Enclosing the natural occupation numbers of 2-chlorofuran

2-Chlorofuran, C₄H₃ClO, is the planar ring O–C(Cl)–CH–CH–CH, numbered 1 to 5 in that order, with Cl6 on C2. The ring atoms lie on a circle in the yz plane, with z pointing from its centre to O1 and numbers increasing from +z towards +y, and outside bonds are radial. It has O1–C2 = 1.34, C2–C3 = 1.38, C3–C4 = 1.43, C4–C5 = 1.37, C5–O1 = 1.35, C2–Cl6 = 1.71 and C–H = 1.09 Å. Ĥ is the Coulomb Hamiltonian of 8 π electrons (44 more are frozen) in 6 orbitals: π₁² π₂² π₃² π₄² of Hartree–Fock (RHF) in cc-pVDZ, and the 2 virtual π combinations closest to the STO-3G space. Its rounded integrals define a finite-basis problem, not the continuum one. Energies are in mEh, with totals counted from E(RHF) = −687.550 Eh. The Fock levels are π₁ −664 (58% on O1), π₂ −505 (82% on Cl6), π₃ −403 (38% on C4), π₄ −316 (32% on C5), π₅ 235 (33% on C2) and π₆ 338 (38% on C4). Percentages are uncertified weights of orbitals on atoms and, below, of vectors in excitations i → a of the RHF determinant (only the largest are listed).

ψ is the lowest of 105 ¹A′ states (in Cs), and n₁ ≥ … ≥ n₆ are the eigenvalues of its spin-summed one-electron density matrix. Given sharp floors L under its energy and β under the next level, bound them from the energies E and occupations of trial states φ: the normalized Møller–Plesset wavefunctions through a given order. Bounds are rounded outwards. Widths are taken from the printed bounds; other table entries, intermediate steps and diagnostics use unrounded values.

As an exception, sums of occupations come from their rounded bounds. The margin (±) from Weyl's inequality is rounded up.

The second ¹A′ level (40% π₃ → π₅), rounded down, is β = 264. A verified Cholesky factorization of Ĥ − β plus a rank-one term proves that only ψ lies below it (this step needs the whole matrix, and is not timed below). A converged Temple bound gives L ≈ −49.797494. By Eckart, the angle between φ and ψ has sin²θ ≤ (E − L)/(β − L). Half of any orbital's occupation is a probability, sin²α, and no measurement separates two states by more than their angle, so α moves by at most θ. By min–max this holds for each n_k.

Order 2 lies 2.1460 above L, so θ ≤ arcsin √(2.1460/313.797) ≈ 0.08280. Its n₅ = 0.0496 has α = 0.1582, so ψ's lies between 2 sin²(0.1582 − θ) and 2 sin²(0.1582 + θ), in [0.011, 0.114]. Its n₄ = 1.9525 has α = 1.4161, so ψ's lies between 2 sin²(1.4161 − θ) and 2 sin²(1.4161 + θ), in [1.889, 1.990]. Weyl's inequality with the trace distance gives only n₅ = 0.0496 ± 0.166, which does not even prove it positive. The last column divides by the uncertified true n₅ = 0.0760.
φ | dimension | ms to find φ | E − L | θ ≤ | true θ (uncertified) | n₄ of φ | of ψ | n₅ of φ | of ψ | width/n₅
RHF | 1 | <0.1 | 49.8 | 0.410 | 0.25 | 2 | [1.682, 2] | 0 | [0, 0.318] | 4.2
order 1 | 45 | 0.2 | 9.35 | 0.174 | 0.12 | 1.9762 | [1.844, 2] | 0.0260 | [0, 0.162] | 2.1
order 2 | 105 | 0.2 | 2.15 | 0.0828 | 0.057 | 1.9525 | [1.889, 1.990] | 0.0496 | [0.011, 0.114] | 1.4
order 3 | 105 | 0.3 | 0.514 | 0.0405 | 0.028 | 1.9389 | [1.907, 1.964] | 0.0631 | [0.037, 0.095] | 0.76
order 4 | 105 | 0.3 | 0.122 | 0.0198 | 0.013 | 1.9319 | [1.916, 1.946] | 0.0700 | [0.056, 0.086] | 0.39
order 6 | 105 | 0.4 | 0.00616 | 0.00443 | 0.0030 | 1.9270 | [1.9236, 1.9303] | 0.0748 | [0.0715, 0.0783] | 0.089
order 8 | 105 | 0.5 | 0.000245 | 0.000885 | 0.00061 | 1.9260 | [1.9253, 1.9268] | 0.0758 | [0.0751, 0.0765] | 0.018

With order 8's θ ≤ 0.000885:
occupation | φ's natural orbital | in φ | α | in ψ
n₁ | 88% π₂ | 1.99984 | 1.56172 | [1.999801, 1.999866]
n₂ | 86% π₁ | 1.99339 | 1.51326 | [1.99318, 1.99359]
n₃ | 89% π₃ | 1.95359 | 1.41786 | [1.9530, 1.9542]
n₄ | 94% π₄ | 1.92604 | 1.37729 | [1.9253, 1.9268]
n₅ | 100% π₅ | 0.07580 | 0.19593 | [0.0751, 0.0765]
n₆ | 100% π₆ | 0.05135 | 0.16093 | [0.0507, 0.0520]

The weak occupations, from n₅ on, add up to [0.1258, 0.1285], while 8 less the others gives [0.1255, 0.1288]. Between 0.02 and 1.98, a common rule for choosing active orbitals, lie n₃ to n₆, and provably no others. Lowering L by 0.1 would widen n₅ to [0.062, 0.091], by 1 to [0.038, 0.125] and by 10 to [0.0007, 0.2651].